An entropy bound for a polygonal well

A particle in the plane has H = −∇² + N (ħ²/2m = 1), where N = max[2y − 2x, −3x − 2y, −x − 3y, 3x + 2y]. Enclose its lowest energy E₀.

Bounds are rounded outwards (lower ones down, upper ones up). Percentage gaps come from the rounded numbers as printed.

Cut the polygon N ≤ 1 into triangles from the origin. The polygon's sides are
  2y − 2x = 1 from (0, 1/2) to (−2/5, 1/10): area 1/10, |∇N|² = 8
  −3x − 2y = 1 from (−2/5, 1/10) to (−1/7, −2/7): area 9/140, |∇N|² = 13
  −x − 3y = 1 from (−1/7, −2/7) to (5/7, −4/7): area 1/7, |∇N|² = 10
  3x + 2y = 1 from (5/7, −4/7) to (0, 1/2): area 5/28, |∇N|² = 13
So its area is A = 1/10 + 9/140 + 1/7 + 5/28 = 17/35, and |∇N|² has the mean μ = (4/5 + 117/140 + 10/7 + 65/28)/(17/35) = 377/34.

The logarithmic Sobolev inequality and Gibbs's principle give βE₀ ≥ 2 + ln(πβ/Z) for every β > 0, where Z = ∫exp(−βN) = 2A/β². The best β makes the right side 3. The logarithmic Sobolev bound is E₀ ≥ 3(π/(2eA))^(1/3) = 3(35π/(34e))^(1/3) > 3.17.

The state exp(−aN²/2) has the energy μa + √(π/(4a)). The best width of the trial state gives E₀ ≤ 3(πμ/16)^(1/3) = 3(377π/544)^(1/3) < 3.89.

So 3.17 ≤ E₀ ≤ 3.89, a gap of 19% of the upper bound. A grid gives about 3.39 (uncertified).